Lehmann's bounds on two ¹Σ⁺ levels of LiHeH₂⁵⁺ (line with spacings R, 2R and R, R = 1.25 bohr)

Two electrons move in the continuum around fixed nuclei: Li, He, H(1) and H(2) lie on a line in that order, with spacings R, 2R and R, where R = 1.25. In atomic units Ĥ = h₁ + h₂ + 1/r₁₂, with h = −∇²/2 − 3/r_Li − 2/r_He − 1/r_H(1) − 1/r_H(2). Energies omit the nuclear repulsion, 1/1.25 + 6/1.25 + 2/2.5 + 2/3.75 + 3/3.75 + 3/5 ≈ 8.333. The point group is C∞v, of whose rotations about the z axis only multiples of 45° are used to sort the states. In the sector ¹Σ⁺ (totally symmetric), the levels are E₀ ≤ E₁ ≤ …, with each multiplet counted once. Enclose the lowest few together.

Energy bounds are rounded outwards (lower ones and ρ down, upper ones up), and certified gaps are rounded up. The height above E₀ and its percentage come from the printed bounds.

The states of h below −1.08 are counted by the eigenvalues above 1 of its Birman–Schwinger kernel. Expanding that in 2024 Sturmians, with a bound on the rest, shows that eigenvalue number 32 is at most 0.98, so there are only 31: 11×σ + 6×π + 3×δ + φ. Gaussian orbitals |i⟩ approximate those, and 2×π + 4×σ more allow for correlation. Bounds on their residuals prove h ≥ Σ eᵢ|i⟩⟨i| − 1.08(1 − P), where P projects on all 39. These are the main ones used below, with their radius about the centre of charge, their mean inverse distance from each kind of centre (which shows where they sit) and their e:

orbital | √⟨r²⟩ | ⟨1/r_Li⟩ | ⟨1/r_He⟩ | ⟨1/r_H(1)⟩ | ⟨1/r_H(2)⟩ | e
1σ | 1.60 | 2.85 | 0.94 | 0.28 | 0.21 | −6.668
2σ | 1.01 | 1.09 | 2.09 | 0.38 | 0.26 | −4.672
3σ | 2.34 | 0.33 | 0.49 | 1.14 | 0.72 | −2.833
4σ | 2.5 | 0.75 | 0.55 | 0.34 | 0.29 | −2.482
5σ | 2.4 | 0.60 | 0.63 | 0.57 | 0.63 | −2.223
6σ | 2.6 | 0.62 | 0.69 | 0.32 | 0.28 | −2.052

Without repulsion a configuration has its bare energy, the sum of its e. A state with an electron outside P is only known to lie above −6.668 − 1.08 = −7.748, a ceiling on every bound from these orbitals. Bazley's projection restores part of the repulsion: by Cauchy–Schwarz, 1/r₁₂ is at least the operator that is (Q r₁₂ Q)⁻¹ on a set Q of configurations and 0 elsewhere, so that replacement lowers every level.

Alone in Q, a configuration is lifted by 1/⟨r₁₂⟩, which is less than its true ⟨1/r₁₂⟩, while the others stay at their bare energies. The lowest few are:

sector | configuration | bare | ⟨r₁₂⟩ | bare + 1/⟨r₁₂⟩ | ⟨1/r₁₂⟩
¹Σ⁺ | (1σ)² | −6.668 − 6.668 = −13.336 | 0.7799 | −12.05 | 1.77
¹Σ⁺ | 1σ 2σ | −6.668 − 4.672 = −11.340 | 1.208 | −10.51 | 1.15
¹Σ⁺ | 1σ 3σ | −6.668 − 2.833 = −9.501 | 3.493 | −9.21 | 0.347
¹Σ⁺ | (2σ)² | −4.672 − 4.672 = −9.344 | 1.086 | −8.42 | 1.30
¹Σ⁺ | 1σ 4σ | −6.668 − 2.482 = −9.150 | 2.024 | −8.66 | 0.723
¹Σ⁺ | 1σ 5σ | −6.668 − 2.223 = −8.891 | 2.821 | −8.54 | 0.584
¹Σ⁺ | 1σ 6σ | −6.668 − 2.052 = −8.720 | 2.225 | −8.27 | 0.616

That projection supplies a ρ ≤ Eₙ. Take the lowest n Ritz functions ψ of K correlated Gaussians, with upper bounds λ and residuals r = (Ĥ − λ)ψ. If their matrix of (Ĥ − x)(Ĥ − ρ) has k negative eigenvalues, then at least k levels lie between x and ρ, so Eₙ₋ₖ > x. That is Lehmann's bound. Even with half its kinetic energy, h is certified to stay above −13.1. So with T the electrons' kinetic energy and any s > 0, Ĥ + c ≥ (T + s)/2 for c = 26.2 + s/2. Dividing the product by Ĥ + c gives a weighted bound, in which (ρ + c)μ takes the place of ‖r‖² when x is near λ, for a certified μ ≥ 2⟨r|(T + s)⁻¹|r⟩. For comparison, "one by one" estimates the gap from applying that to single functions from the top down, each taking as its ρ the better of the result for the level above and Bazley's bound on it.

¹Σ⁺ has 15·16/2 (σ⊗σ) + 8·9/2 (π⊗π) + 3·4/2 (δ⊗δ) + 1·2/2 (φ⊗φ) = 163 configurations. With Q made from the lowest orbitals:

orbitals | size of Q | E₀ ≥ | E₁ ≥ | E₂ ≥
1 | 1 | −12.054 | −11.340 | −9.501
2 | 3 | −12.017 | −10.433 | −9.501
4 | 4 | −12.011 | −10.432 | −9.501
5 | 7 | −12.010 | −10.425 | −9.208
7 | 16 | −11.982 | −10.400 | −9.196
12 | 25 | −11.976 | −10.397 | −9.196
18 | 47 | −11.970 | −10.383 | −9.195
31 | 94 | −11.962 | −10.377 | −9.194
35 | 126 | −11.945 | −10.357 | −9.192
39 | 163 | −11.863 | −10.298 | −9.190

Take n = 2, ρ = −9.19, s = 5 and c = 28.7. In brackets is each Ritz value's gap to its weighted lower bound, with both rounded outwards:

K | λ₀ | λ₁ | seconds
8 | −11.673 (1.734) | −10.093 (2.654) | 0.2
16 | −11.728 (0.305) | −10.174 (1.101) | 0.5
32 | −11.742 (0.058) | −10.198 (0.250) | 1.0
64 | −11.7453 (0.0073) | −10.203 (0.032) | 2.9
128 | −11.74571 (0.00065) | −10.2046 (0.0032) | 8.7
256 | −11.745739 (0.000067) | −10.20467 (0.00031) | 27

At K = 256, the certified gaps compare with the estimates from the matrix's diagonal alone:

level | ‖r‖²/(ρ − λ) | unweighted gap | μ(ρ + c)/(ρ − λ) | weighted gap | one by one
E₀ | 0.518/2.555739 ≈ 0.20 | 0.21 | 8.61×10⁻⁶·19.51/2.555739 ≈ 6.6×10⁻⁵ | 0.000067 | 0.00010
E₁ | 0.550/1.01467 ≈ 0.54 | 0.55 | 1.55×10⁻⁵·19.51/1.01467 ≈ 0.00030 | 0.00031 | 0.00030

level | leading configurations (uncertified) | best enclosure | height above E₀
E₀ | (1σ)² 93%, 1σ 2σ 5% | [−11.745806, −11.745739] | —
E₁ | 1σ 2σ 91% | [−10.20498, −10.20467] | [1.540759, 1.541136] (±0.012%)